An acceptor in a spherical valence band without spin–orbit coupling under uniaxial strain

The Luttinger parameters are γ₁ = 1 and γ₂ = γ₃ = −0.2. With spin-1 matrices J, in effective atomic units, H = 0.1p² + 0.6(p·J)² + 0.05J_z² − 1/r. Enclose E, the lowest level with F_z = L_z + J_z = 1 and even parity, in the 3D continuum.

Bounds are rounded outwards (lower ones down, upper ones up). Gaps and percentages come from the printed numbers.

The bands' inverse masses are 1.4 and 0.2. At p = 0 the states J_z = 1, 0, −1 have energies 0.05, 0 and 0.05, so the lowest edge is E₀ = 0. The kinetic energy is ½p·Gp for a 9×9 matrix G, whose symmetric choice has eigenvalues −1, 0.8 (×5) and 2 (×3). The momenta commute, so 0.6iε_abc J_c can be added to G_ab for free, which makes them 0.2 (×6) and 2.6 (×3).

The kinetic energy is at least 0.1p², and the sector's lowest Coulomb level has n = 1, so E ≥ −1/(2·0.2·1²) ≥ −2.5000. From above, the trial function e^(−λr) with nℓ, m, spin = 1s, 0, 1 has ⟨H⟩ = 0.5λ² − λ + 0.05, and λ = 1 gives E ≤ −0.45.

To prove E ≥ ε, show that H − ε has no negative eigenvalue. For a share t of the kinetic energy, write H − ε = [t(p² + λ²)/2 − 1/r] + W. The bracket is diagonal in the Sturmians, which are Coulomb functions with the common exponent λ and ⟨1/r⟩ = 1. Its entries are tλn − 1, with n = radial nodes + ℓ + 1, so only the first few are negative. W is a sum of squares ‖Xψ‖². Projecting each Xψ on a few Sturmians can only lower it, and leaves a finite matrix (Bazley–Fox).

Take t = 0.19, λ = 3.5 and ε = −1.1638, so that W = ½p·(G − 0.19)p + diag(0.05005, 0.00005, 0.05005). Drop the last term, which is positive. Let c₁ to c₁₀ be ψ's coefficients on (nℓ, m, spin) = (1s, 0, 1), (2s, 0, 1), (3s, 0, 1), (3d, 2, −1), (3d, 1, 0), (3d, 0, 1), (4s, 0, 1), (4d, 2, −1), (4d, 1, 0), (4d, 0, 1). The bracket is nonnegative on all others, and on these it gives
  −0.335c₁² + 0.33c₂² + 0.995c₃² + 0.995c₄² + 0.995c₅² + 0.995c₆² + 1.66c₇² + 1.66c₈² + 1.66c₉² + 1.66c₁₀².
Projected on n ≤ 3, the term in p·(G − t)p adds
  1.276(c₁ + (√2/3)c₂ − (√3/3)c₃ − (80/81)c₄ + (40√2/81)c₅ − (40√6/243)c₆ − (1/3)c₇ − (40√6/243)c₈ + (40√3/243)c₉ − 0.1646c₁₀)²
  + 1.418(c₂ − (√2/2)c₇ − (40√3/81)c₈ + (20√6/81)c₉ − (20√2/81)c₁₀)²
  + 1.297(c₄ + 0.6787c₅ − 1.185c₆ + (√6/6)c₈ + 0.2771c₉ − 0.4839c₁₀)²
  + 0.06156(c₅ − (40√3/81)c₆ + (√6/6)c₉ − (20√2/81)c₁₀)²
  + 0.04693(c₆ + (√6/6)c₁₀)²
  + 1.080(c₈ + 0.6787c₉ − 1.185c₁₀)²
  + 0.05130(c₉ − (40√3/81)c₁₀)²
  + 0.03910(c₁₀)².
The sum has the diagonal 0.941, 2.03, 1.42, 3.54, 2.28, 3.12, 2.51, 4.20, 2.94, 3.78. Eliminating c₁₀ down to c₁ gives the pivots 3.78, 2.38, 3.86, 2.04, 2.87, 1.56, 2.86, 1.13, 0.926, 0.021. With no negative pivots, E ≥ −1.1638.

Now every square is projected on n ≤ N + 1 and ℓ ≤ max ℓ + 1. The upper bound is Rayleigh–Ritz's on n ≤ N, with its own λ, and both are checked in interval arithmetic.
N | max ℓ | functions | λ | t | lower | upper | gap/binding | seconds, given λ
1 | 0 | 1 | 3.5 | 0.183 | −1.13 | −0.45 | 0.70 | 0.04
2 | 1 | 2 | 3 | 0.198 | −1.08 | −0.45 | 0.65 | 0.04
3 | 2 | 6 | 3 | 0.198 | −0.998 | −0.931 | 0.069 | 0.04
5 | 4 | 17 | 3 | 0.198 | −0.978 | −0.9591 | 0.020 | 0.04
7 | 5 | 31 | 3 | 0.198 | −0.9724 | −0.9657 | 0.0069 | 0.05
10 | 6 | 64 | 3 | 0.198 | −0.9695 | −0.96692 | 0.0027 | 0.06
14 | 7 | 104 | 3 | 0.198 | −0.96830 | −0.96734 | 9.9e-4 | 0.08
20 | 8 | 200 | 3 | 0.198 | −0.96778 | −0.967432 | 3.6e-4 | 0.1
28 | 10 | 358 | 3 | 0.198 | −0.96758 | −0.967449 | 1.4e-4 | 0.4
40 | 13 | 634 | 3 | 0.198 | −0.967499 | −0.967452 | 4.9e-5 | 1
The binding energy obeys 0.967452 ≤ −E ≤ 0.967499, and relative gaps use its lower end. The earlier lower bounds fall short of the best upper one by 158% (heaviest mass) and 20% (the worked projection).

Keeping only the lowest angular momenta, at N = 20 and the same λ, with t searched afresh:
max ℓ | its weight in ψ at N = 40 (uncertified) | lower | upper
0 | 0.6580 | −1.035 | −0.44
2 | 0.3419 | −0.96778 | −0.967402
4 | 1.9e-5 | −0.96778 | −0.967432
6 | 9.3e-10 | −0.96778 | −0.967432

The best Ritz function's moments (uncertified), with the first trial's in brackets, are ⟨1/r⟩ ≈ 2.02 (1.00), ⟨r⟩ ≈ 0.803 (1.50), ⟨p²⟩ ≈ 7.94 (1.00), ⟨J_z⟩ ≈ 0.488 (1.00) and ⟨J_z²⟩ ≈ 0.894 (1.00).

Varying the coefficient of J_z²:
coefficient of J_z² | binding at least | at most
0 | 1.01225 | 1.01239
0.025 | 0.98982 | 0.98996
0.05 | 0.96745 | 0.96750
0.1 | 0.92288 | 0.92302
0.2 | 0.83457 | 0.83472

The sector's lowest level of H + gJ_z² is concave in g, and its slope is the mean ⟨J_z²⟩. So the chords between lower bounds at ±g and E ≤ −0.967452 enclose that mean.
g | lower at g | lower at −g | mean ≥ | ≤
0.01 | −0.958572 | −0.976441 | 0.888 | 0.899
0.002 | −0.965717 | −0.969287 | 0.867 | 0.918
0.0002 | −0.967326 | −0.967678 | 0.63 | 1.13